Temple–Kato bounds from the top down for a linear rotor in an axial field

(a) A linear rotor has H = L² + V with V = (1/4) cos θ + (1/4) cos²θ + (1/4) cos³θ, in units of its rotational constant. E₀ < E₁ < … are its levels among functions of θ alone. Starting from a crude lower bound on E₂, enclose E₁ and then E₀.
(b) As in (a), with V = (1/4) cos θ + (1/4) cos²θ + 2 cos³θ.

Bounds are rounded outwards (lower ones down, upper ones up), and energy variances are rounded up. Gaps and percentages come from the rounded numbers as printed.

(a) Here ∇²ψ = ψ″ + ψ′ cot θ, with weight sin θ. With c = cos θ ∈ [−1, 1], V = c³/4 + c²/4 + c/4.

Without V, level n is n(n + 1). Since
  V + 1/4 = c³/4 + c²/4 + c/4 + 1/4 = (c + 1)(c²/4 + 1/4) ≥ 0
min–max gives E₂ ≥ 6 − 1/4 = 23/4.

Write η for a state's mean energy and σ² for its variance. For χ = 1/10 + c − c²/10, (H − 2)χ = −c⁵/40 + 9c⁴/40 + c³/4 − c²/8 + c/40. Averaging over the normalized measure, ⟨cⁿ⁺²⟩/⟨cⁿ⟩ = (n + 1)/(n + 3) and odd moments vanish, so ⟨c²⟩ = 1/3, ⟨c⁴⟩ = 1/5, ⟨c⁶⟩ = 1/7, ⟨c⁸⟩ = 1/9 and ⟨c¹⁰⟩ = 1/11. Then
  ‖χ‖² = ⟨c⁴/100 − c³/5 + 49c²/50 + c/5 + 1/100⟩ = 1/500 + 49/150 + 1/100 = 127/375
  (χ, (H − 2)χ) = ⟨c⁷/400 − 19c⁶/400 + 79c⁵/400 + 57c⁴/200 − 41c³/400 + c²/80 + c/400⟩ = −19/2800 + 57/1000 + 1/240 = 571/10500
  ‖(H − 2)χ‖² = ⟨c¹⁰/1600 − 9c⁹/800 + 61c⁸/1600 + 19c⁷/160 + c⁶/200 − 41c⁵/800 + 9c⁴/320 − c³/160 + c²/1600⟩ = 1/17600 + 61/14400 + 1/1400 + 9/1600 + 1/4800 = 601/55440
so η₁ = 2 + (571/10500)/(127/375) = 7683/3556 and σ₁² = (601/55440)/(127/375) − (571/3556)² < 0.00623. As (H − E₁)(H − 23/4) ≥ 0, E₁ ≥ 7683/3556 − 0.00623/(23/4 − 7683/3556) > 2.15883.

Now E₁ ≥ 17/8 serves in Temple's inequality for the lowest level. For ψ = 1 − c/5, Hψ = −c⁴/20 + c³/5 + c²/5 − 3c/20. With the same moments,
  ‖ψ‖² = ⟨c²/25 − 2c/5 + 1⟩ = 1/75 + 1 = 76/75
  (ψ, Hψ) = ⟨c⁵/100 − 9c⁴/100 + 4c³/25 + 23c²/100 − 3c/20⟩ = −9/500 + 23/300 = 22/375
  ‖Hψ‖² = ⟨c⁸/400 − c⁷/50 + c⁶/50 + 19c⁵/200 − c⁴/50 − 3c³/50 + 9c²/400⟩ = 1/3600 + 1/350 − 1/250 + 3/400 = 209/31500
so η = (22/375)/(76/75) = 11/190 and σ² = (209/31500)/(76/75) − (11/190)² < 0.0032. Thus E₀ ≥ 11/190 − 0.0032/(17/8 − 11/190) > 0.05634.

Since E₀ ≤ 11/190, also (H − 11/190)(H − E₁) ≥ 0, and χ gives Kato's E₁ ≤ 7683/3556 + 0.00623/(7683/3556 − 11/190) < 2.16354.

So 0.05634 ≤ E₀ ≤ 0.05790, a gap of 0.51% of the zero-point energy (0.307). Numerically (uncertified) E₀ ≈ 0.057394. On the same scale the lower bound misses it by 0.34%, and the upper by 0.16%. The interval 2.15883 ≤ E₁ ≤ 2.16354, around the numerical 2.159848, is 0.22% of the numerical spacing.

(b) With c = cos θ ∈ [−1, 1], V = 2c³ + c²/4 + c/4.

Without V, level n is n(n + 1). Since
  V + 2 = 2c³ + c²/4 + c/4 + 2 = (c + 1)[2(c − 7/16)² + 207/128] ≥ 0
min–max gives E₂ ≥ 6 − 2 = 4.

For χ = 2/5 + c − 3c²/5, (H − 2)χ = −6c⁵/5 + 37c⁴/20 + 9c³/10 − 41c²/20 + c/10 + 2/5. Averaging over the normalized measure, ⟨cⁿ⁺²⟩/⟨cⁿ⟩ = (n + 1)/(n + 3) and odd moments vanish, so ⟨c²⟩ = 1/3, ⟨c⁴⟩ = 1/5, ⟨c⁶⟩ = 1/7, ⟨c⁸⟩ = 1/9 and ⟨c¹⁰⟩ = 1/11. Then
  ‖χ‖² = ⟨9c⁴/25 − 6c³/5 + 13c²/25 + 4c/5 + 4/25⟩ = 9/125 + 13/75 + 4/25 = 152/375
  (χ, (H − 2)χ) = ⟨18c⁷/25 − 231c⁶/100 + 83c⁵/100 + 287c⁴/100 − 7c³/4 − 24c²/25 + 11c/25 + 4/25⟩ = −33/100 + 287/500 − 8/25 + 4/25 = 21/250
  ‖(H − 2)χ‖² = ⟨36c¹⁰/25 − 111c⁹/25 + 101c⁸/80 + 33c⁷/4 − 1403c⁶/200 − 107c⁵/25 + 469c⁴/80 + 31c³/100 − 163c²/100 + 2c/25 + 4/25⟩ = 36/275 + 101/720 − 1403/1400 + 469/400 − 163/300 + 4/25 = 2017/34650
so η₁ = 2 + (21/250)/(152/375) = 671/304 and σ₁² = (2017/34650)/(152/375) − (63/304)² < 0.101. As (H − E₁)(H − 4) ≥ 0, E₁ ≥ 671/304 − 0.101/(4 − 671/304) > 2.150.

Now E₁ ≥ 17/8 serves in Temple's inequality for the lowest level. For ψ = 1 − c/2, Hψ = −c⁴ + 15c³/8 + c²/8 − 3c/4. With the same moments,
  ‖ψ‖² = ⟨c²/4 − c + 1⟩ = 1/12 + 1 = 13/12
  (ψ, Hψ) = ⟨c⁵/2 − 31c⁴/16 + 29c³/16 + c²/2 − 3c/4⟩ = −31/80 + 1/6 = −53/240
  ‖Hψ‖² = ⟨c⁸ − 15c⁷/4 + 209c⁶/64 + 63c⁵/32 − 179c⁴/64 − 3c³/16 + 9c²/16⟩ = 1/9 + 209/448 − 179/320 + 3/16 = 1037/5040
so η = (−53/240)/(13/12) = −53/260 and σ² = (1037/5040)/(13/12) − (53/260)² < 0.149. Thus E₀ ≥ −53/260 − 0.149/(17/8 + 53/260) > −0.268.

Since E₀ ≤ −53/260, also (H + 53/260)(H − E₁) ≥ 0, and χ gives Kato's E₁ ≤ 671/304 + 0.101/(671/304 + 53/260) < 2.250.

So −0.268 ≤ E₀ ≤ −0.203, a gap of 3.7% of the zero-point energy (1.77). Numerically (uncertified) E₀ ≈ −0.2333. On the same scale the lower bound misses it by 2.0%, and the upper by 1.7%. The interval 2.150 ≤ E₁ ≤ 2.250, around the numerical 2.1999, is 4.1% of the numerical spacing.